A ground-state bootstrap for a spin-½ chain with XZ, ZX, YY and X terms

Each site n ∈ ℤ has a spin ½, with Pauli matrices Xₙ, Yₙ, Zₙ, and

H = Σₙ [−XₙZₙ₊₁ − ZₙXₙ₊₁ + 0.5 YₙYₙ₊₁ + Xₙ].

Without a trial state, bound ⟨XₙZₙ₊₁⟩ and the energy per site, e, in every translation-invariant ground state.

Bounds are rounded outwards (lower ones down, upper ones up). Widths and percentages come from the printed bounds.

A ground state is stationary and no local operator A can lower its energy, so ⟨[H, A]⟩ = 0 and ⟨A†[H, A]⟩ ≥ 0. Here

[H, Xₙ] = 2i(−Xₙ₋₁Yₙ − 0.5Yₙ₋₁Zₙ − YₙXₙ₊₁ − 0.5ZₙYₙ₊₁),
[H, Yₙ] = 2i(Zₙ + Xₙ₋₁Xₙ − Zₙ₋₁Zₙ + XₙXₙ₊₁ − ZₙZₙ₊₁),
[H, Zₙ] = 2i(−Yₙ + 0.5Yₙ₋₁Xₙ + Zₙ₋₁Yₙ + 0.5XₙYₙ₊₁ + YₙZₙ₊₁).

A semidefinite program over locally translation-invariant density matrices on three spins gives only ⟨XₙZₙ₊₁⟩ ≥ −0.708. Each line adds one equation, or the real part of one inequality, rescaled and with its strings translated to the origin. It was picked for its gain and brevity, from up to 12 violated ones tried at that step. Its value at the previous optimum and the program's new bound follow.
- A = 2X₁Y₂ − iX₁Z₂: ⟨5X₁ − 4Z₁ − 14X₁Z₂ + 5Y₁Y₂ − 4Z₁X₂ − 4X₁Z₂X₃ + 2Y₁Y₂X₃⟩ ≤ −4 (was 9.90), and now ⟨XₙZₙ₊₁⟩ ≥ −0.324.
- A = 2X₁ − iY₁ + 2Z₂: ⟨2X₁ − 2Z₁ + 10X₁Z₂ + 2Y₁Y₂ + 6Z₁X₂ + 2Z₁Z₂ + 2X₁X₂Z₃ − Y₁X₂Y₃ − 2Y₁Y₂Z₃ − 2Z₁Z₂Z₃⟩ ≥ 0 (was −3.11), and now ⟨XₙZₙ₊₁⟩ ≥ −0.214.
- A = X₁Y₂ − iX₁Z₂ − Y₁Z₂: ⟨2X₁ − 7X₁Z₂ + Y₁Y₂ − 2X₁X₃ − 2Z₁Z₃ − 2X₁Z₂X₃ + Y₁Y₂X₃ − 2Z₁X₂Z₃ + Z₁Y₂Y₃⟩ ≤ −2 (was −0.33), and now ⟨XₙZₙ₊₁⟩ ≥ −0.170.
- A = 2X₂ − X₁X₂ + 2iX₁Y₂: ⟨4X₁ − 4Z₁ + 18X₁Z₂ − 9Y₁Y₂ + 14Z₁X₂ − 8X₁X₃ + 2X₁Y₂Y₃ − 4X₁Z₂X₃ + 4X₁Z₂Z₃ − 2Y₁Y₂Z₃⟩ ≥ 8 (was −2.01), and now ⟨XₙZₙ₊₁⟩ ≥ −0.061.

Starting afresh from ⟨XₙZₙ₊₁⟩ ≤ 0.708:
- A = X₁Y₂: ⟨2X₁ − Z₁ + 2X₁Z₂ + 2X₁X₂X₃ − 2X₁Y₂Y₃ − 2X₁Z₂Z₃ − Y₁Z₂Y₃⟩ = 0 (was 1.41), and now ⟨XₙZₙ₊₁⟩ ≤ 0.700.
- A = Y₁X₂ − 2iZ₁X₂: ⟨5X₁ − 4Z₁ − X₁Z₂ + 5Y₁Y₂ − 11Z₁X₂ + 2X₁Y₂Y₃ − 4X₁Z₂X₃⟩ ≤ −4 (was 1.14), and now ⟨XₙZₙ₊₁⟩ ≤ 0.672.
- A = Z₁Y₂: ⟨X₁ − 2Z₁ − 2Y₁Y₂ + 2Z₁Z₂ + Y₁X₂Y₃ + 2Z₁X₂X₃ + 2Z₁Y₂Y₃ − 2Z₁Z₂Z₃⟩ = 0 (was −1.21), and now ⟨XₙZₙ₊₁⟩ ≤ 0.661.
- A = Y₂ − 2iZ₂ − 2Z₁Y₂: ⟨17X₁ − 16Z₁ − 14X₁Z₂ + 8Y₁Y₂ − 22Z₁X₂ + 8Z₁Z₃ + 4Z₁X₂Z₃ + 4Z₁Z₂X₃⟩ ≤ −12 (was −10.01), and now ⟨XₙZₙ₊₁⟩ ≤ 0.657.

Starting afresh from e ≤ 2.082:
- A = Y₂ − iZ₂ − Z₁Y₂: ⟨6X₁ − 6Z₁ − 5X₁Z₂ + 2Y₁Y₂ − 8Z₁X₂ + 2Z₁Z₃ + 2Z₁X₂Z₃ + 2Z₁Z₂X₃⟩ ≤ −4 (was 17.57), and now e ≤ 0.023.
- A = 2X₂ − X₁X₂ + 2iX₁Y₂: ⟨4X₁ − 4Z₁ + 18X₁Z₂ − 9Y₁Y₂ + 14Z₁X₂ − 8X₁X₃ + 2X₁Y₂Y₃ − 4X₁Z₂X₃ + 4X₁Z₂Z₃ − 2Y₁Y₂Z₃⟩ ≥ 8 (was −8.93), and now e ≤ −0.100.
- A = X₁X₂ + 2iX₁Y₂ + 2X₁Z₂: ⟨16X₁ − 10Z₁ + 4X₁X₂ − 22X₁Z₂ + 9Y₁Y₂ − 6Z₁X₂ − 8X₁Z₂X₃ + 4X₁Z₂Z₃ + 4Y₁Y₂X₃ − 2Y₁Y₂Z₃⟩ ≤ −8 (was −0.46), and now e ≤ −0.153.

The state may be averaged over complex conjugation and over the Pauli strings that commute with H, which settles many equations. With the remaining ones that fit the window (for single strings A within it), and the inequalities of all A on k adjacent spins, the bounds are as follows. Widths are those of e, relative to the estimate |e| ≈ 1.79442 from the trial state below.

spins | k | equations | ⟨XₙZₙ₊₁⟩ | e | width / |e| | time
3 | 2 | 5 | 0.459 to 0.578 | −1.811 to −1.285 | 29% | 0.09 s
4 | 3 | 22 | 0.5419 to 0.555 | −1.7988 to −1.7931 | 0.32% | 0.9 s
5 | 3 | 92 | 0.5419 to 0.5460 | −1.7949 to −1.7931 | 0.10% | 2 s
6 | 3 | 376 | 0.5443 to 0.5460 | −1.79487 to −1.79425 | 0.035% | 32 s

A matrix-product state of bond dimension 8 has ⟨XₙZₙ₊₁⟩ = 0.5448 and proves e ≤ −1.79442. On five spins:

conditions | ⟨XₙZₙ₊₁⟩
equations only | −0.605 to 0.550
equations, k = 1 | −0.255 to 0.550
equations, k = 2 | 0.522 to 0.547
equations, k = 3 | 0.5419 to 0.5460
e ≤ −1.79442 only | 0.535 to 0.560
equations, k = 3, e ≤ −1.79442 | 0.5447 to 0.5460

The interval from commutators, of width 0.0041, is 6.1 times narrower than the one from the trial energy, of width 0.025. On five spins positivity alone gives e ≥ −1.7955, and commutators raise that to −1.7949, closing about 56% of its gap to −1.79442. Without a trial state, the best bounds are 0.5443 ≤ ⟨XₙZₙ₊₁⟩ ≤ 0.5460 and −1.79487 ≤ e ≤ −1.79425. They come from the first table's row for six spins. The programs' certificates are not printed.